Torsional levels of 2-acetylpyrazine

Let φ be the O–C–C–N dihedral angle of 2-acetylpyrazine (SMILES CC(=O)c1cnccn1). In cm⁻¹, on 2π-periodic functions,

H = −F d²/dφ² + V, F = 0.543, V = 1500 + 907 cos φ − 662 cos 2φ + 6 cos 3φ + 75 cos 4φ.

V was fitted to MP2/def2-TZVP energies along a relaxed scan (rms error 4 cm⁻¹), and F to the inverse reduced moment of inertia; the rounded numbers define H. Let E₀ < E₁ < … be the levels whose states are even in φ. Bound the ground level E₀ and the spacings above it, and find what they prove about the shape of 2-acetylpyrazine. All claims are about this model, not about experiment.

Bounds, including derived ones, the tabulated min U and any figure marked "at least" or "at most", are rounded outwards (lower ones down, upper ones up). Percentages come from the printed numbers.

Between 0° and 180°, V peaks at 76° (2341.9). The well at 0° has V = 1826.0000 and V″ = 487.0000, so its harmonic quantum is √(2·0.543·487.0000) = 22.9974 and its harmonic ground level 1837.4987. The well at 180° has V = 0.0000 and V″ = 2409.000, so its harmonic quantum is √(2·0.543·2409.000) = 51.1485 and its harmonic ground level 25.5743.

For any S(φ), Barta's inequality with exp S gives E₀ ≥ min U, where U = V − 0.543(S″ + S′²). A cosine series S makes U a polynomial in cos φ, whose minimum is checked by Sturm's theorem.

S = −47.1 cos φ gives U ≈ 897.702 + 881.425 cos φ − 59.702 cos 2φ + 6.000 cos 3φ + 75.000 cos 4φ, with the minimum 25.516 at 174°.

S = −63.38 cos φ − 4.04 cos 2φ gives a U with the minima 26.3319 at 77° and 25.6097 at 174°.

S = −53.4369025 cos φ + 1.5409042 cos 2φ + 1.3698047 cos 3φ gives a U with the minima 25.668841 at 167° and 25.668840 at 176°.

cosines in S | best min U found | distance to the upper bound 25.668858, relative to the zero-point energy 25.7 | time
1 | 25.51 | 0.62% | 90 ms
2 | 25.609 | 0.23% | 100 ms
3 | 25.668839 | 7.4×10⁻⁵% | 200 ms

Excited levels need another argument. Keep cos mφ for m ≤ M. Within the omitted waves H ≥ 0.543m², and only the first 4 of them couple back, so a finite matrix bounds every level from below. That floor passes E₁₈ only from m ≈ √(1838/0.543) = 58.2. The upper ends are Ritz values, and the results after this table use M = 80. Rows that would repeat the one above are left out.

M | E₀ | E₁₈ | time
20 | [−96, 26] | [367, 2334] | 20 ms
30 | [25.668856, 25.668858] | [703, 2119] | 30 ms
40 | [25.668857, 25.668858] | [1148, 1947] | 40 ms
50 | [25.668857, 25.668858] | [1582, 1876] | 80 ms
60 | [25.668857, 25.668858] | [1771, 1839] | 70 ms
70 | [25.668857, 25.668858] | [1838.068840, 1838.068841] | 90 ms

In this table Barta's bound with 3 cosines is passed at M = 30. The lowest harmonic level, 25.5743, is too low by at least 0.094.

With E₁ in [129.0192, 129.0193], the spacing E₁ − E₀ is 103.35 to 103.36. The same truncation works in the other sector, where the bounds are subtracted before rounding. Among sin mφ, the lowest level is 51.512 to 51.513 above E₀. E₀ is about 2316.2 below the lowest peak, at 76°.

Which levels belong to the well at 0°? A Ritz vector's residual, over the certified distance to the neighbouring levels, bounds the error in any probability (Davis–Kahan), here by 2×10⁻⁸. The weights from 0° to 76°, with its symmetric images, are:

level | energy | weight
E₀ | [25.668857, 25.668858] | ≤ 0.001
E₁ | [129.0192, 129.0193] | ≤ 0.001
E₂ | [233.4760, 233.4761] | ≤ 0.001
E₁₅ | [1576.2479, 1576.2480] | ≤ 0.001
E₁₆ | [1671.2890, 1671.2891] | ≤ 0.001
E₁₇ | [1764.0914, 1764.0915] | ≤ 0.001
E₁₈ | [1838.068840, 1838.068841] | ≥ 0.999

The omitted levels, E₃ to E₁₄, have weights of at most 0.001. So E₁₈ is the first of these levels to lie mostly in that range, and it is below the well's rim, 2341.9. That conformer of 2-acetylpyrazine is 1812.3 to 1812.4 cm⁻¹ above the ground level. Against the well at 180°, the minima alone would say 1826.00, and the harmonic levels 1811.92.

Gaps and ratios use the printed bounds unless stated. Intermediate decimals and uncertified values are each rounded from full precision.